18 strictly correlated electrons in an exponential cloud with a Gaussian core

In continuous three-dimensional space, 18 electrons have a density ρ that is the sum of a part ∝ exp(−r²), holding 4, and a part ∝ exp(−r), holding 14. Pairs at distance d repel with w = 1/d. V is the least mean repulsion of any plan, a joint distribution of the 18 positions with density ρ.

Bounds on V and on integrals are rounded outwards (lower ones down, upper ones up), and percentages come from the printed numbers unless stated otherwise. The tangent's constant term is rounded down.

For a closed-form bound, project each position stereographically to a unit vector X in four dimensions, with r = 1.7 on the equator. Then 1/d = cc′/|X − X′| for c² = 3.4/(2.89 + r²). By its tangent in |X − X′|² near 1.45², 1/|X − X′| is at least 0.7064 + 0.328 X·X′. The pair sums are squares of Σc and ΣcX less self-terms, and a mean square is at least the squared mean. With ∫ρc ≥ 12.02, ∫ρc² ≤ 8.992 and |∫ρcX| ≥ 0.34, this gives V ≥ ½[0.7064(12.02² − 8.992) + 0.328(0.34² − 8.992)] ≥ 46.3.

Upper bounds. The mean number N(r) within r is 1, 2, … at r = 0.639, 0.852, 1.03, 1.19, 1.36, 1.53, 1.72, 1.92, 2.15, 2.40, 2.68, 2.98, 3.31, 3.70, 4.17, 4.80, 5.80. Cut ρ into 1800 thin shells of equal weight, deal them into 100 equally likely configurations, optimize each one's angles and rotate it at random. Placing electrons at N(r) = t, 1 + t, 2 + t, … for 0 < t < 1 gives V ≤ 49.814, the zigzag t, 2 − t, 2 + t, 4 − t, 4 + t, … gives 49.742, and annealing the deal gives 49.726 (11 s).

Lower bounds. Suppose w ≥ g = u(r) + u(r′) + Σ_{l≤L} K_l(r, r′) P_l(cos θ) at all radii and mutual angles θ, where each kernel K_l is positive semidefinite. Summed over all pairs and self-pairs, its term is a sum of squared multipole moments, which average at least those of ρ (zero for l > 0). So V ≥ 17∫ρu + ½∬ρρK₀ − ½Σ∫ρK_l(r, r). A semidefinite program finds g in 20 radial splines, and interval arithmetic checks it everywhere, lowering it slightly where needed. Gaps to the best plan are relative to its repulsion:
L | unknowns | V ≥ | gap | time | g at r = r′ = 2.2
0 | 210 | 37.131 | 25% | 8 s | 0.227
1 | 420 | 47.279 | 4.9% | 12 s | 0.320 + 0.136 cos θ
2 | 630 | 49.049 | 1.4% | 9 s | 0.348 + 0.178 cos θ + 0.057 P₂
3 | 840 | 49.620 | 0.21% | 10 s | 0.367 + 0.213 cos θ + 0.097 P₂ + 0.030 P₃
4 | 1050 | 49.667 | 0.12% | 16 s | 0.373 + 0.224 cos θ + 0.111 P₂ + 0.042 P₃ + 0.009 P₄
6 | 1470 | 49.668 | 0.12% | 23 s | 0.372 + 0.223 cos θ + 0.110 P₂ + 0.041 P₃ + 0.009 P₄
Terms of g under 0.0005 in size are left out.

So 49.668 ≤ V ≤ 49.726. What follows is uncertified. In the best plan, multipole fluctuations account for 5% of the unrounded gap (l = 2), 8% (l = 3), 6% (l = 4) and 2% (l = 6). The rest is any other l, w − g on the plan's pairs, and discretization.

The bound's derivative approximates the Kantorovich potential v = δV/δρ; a trap −v would balance the repulsion. The last three columns are averages over the best plan, for an electron at r and for the count within r:
r | N(r) | ρ | v − v(8) | r² × outward force | distance to nearest neighbour | count's variance
0.35 | 0.20 | 1.0 | 7.20 | 0.14 | 1.1 | 0.2
0.53 | 0.61 | 0.87 | 6.96 | 0.43 | 1.1 | 0.2
0.94 | 2.49 | 0.51 | 6.19 | 1.81 | 1.2 | 0.3
1.2 | 4.05 | 0.34 | 5.65 | 3.00 | 1.3 | 0.5
1.6 | 6.38 | 0.17 | 4.84 | 4.92 | 1.4 | 1.1
1.9 | 7.89 | 0.10 | 4.29 | 6.28 | 1.6 | 0.5
2.4 | 9.99 | 0.053 | 3.49 | 8.30 | 1.9 | 0.5
2.9 | 11.75 | 0.031 | 2.84 | 9.95 | 2.2 | 0.6
3.6 | 13.76 | 0.015 | 2.12 | 11.76 | 2.7 | 0.2
4.5 | 15.57 | 0.0062 | 1.42 | 13.41 | 3.2 | 0.5
6.5 | 17.40 | 0.00084 | 0.448 | 15.24 | 4.8 | 0.2
8 | 17.81 | 0.00019 | 0 | 15.83 | 6.1 | 0.2

How closely the rounded series for g follow w at r = r′ = 2.2 (rounded and not yet lowered, they can slightly exceed it):
θ | w | L = 1 | L = 2 | L = 4 | L = 6
15° | 1.741 | 0.451 | 0.571 | 0.729 | 0.725
30° | 0.878 | 0.438 | 0.538 | 0.650 | 0.647
45° | 0.594 | 0.416 | 0.488 | 0.548 | 0.546
60° | 0.455 | 0.388 | 0.430 | 0.450 | 0.449
75° | 0.373 | 0.355 | 0.371 | 0.373 | 0.373
90° | 0.321 | 0.320 | 0.320 | 0.321 | 0.320
105° | 0.286 | 0.285 | 0.279 | 0.286 | 0.286
120° | 0.262 | 0.252 | 0.252 | 0.263 | 0.262
150° | 0.235 | 0.202 | 0.229 | 0.235 | 0.235
180° | 0.227 | 0.184 | 0.227 | 0.227 | 0.227

Each program's dual is a relaxed pair distribution. In any plan 18 + 2⟨Σ_{i<j} P_l(cos θ)⟩ is a mean square, but these distributions need to keep it nonnegative only for l ≤ L:
l | L = 1 | L = 2 | L = 4 | L = 6 | plan
1 | 0.1 | 0.2 | 0.1 | 0.1 | 0.1
2 | −129 | 0.4 | 1.5 | 1.5 | 1.7
3 | 42 | −117 | 0.6 | 0.8 | 0.4
4 | 121 | 120 | 13 | 13 | 19
5 | −10 | 0.6 | 18 | 18 | 31
6 | −58 | 90 | 55 | 52 | 23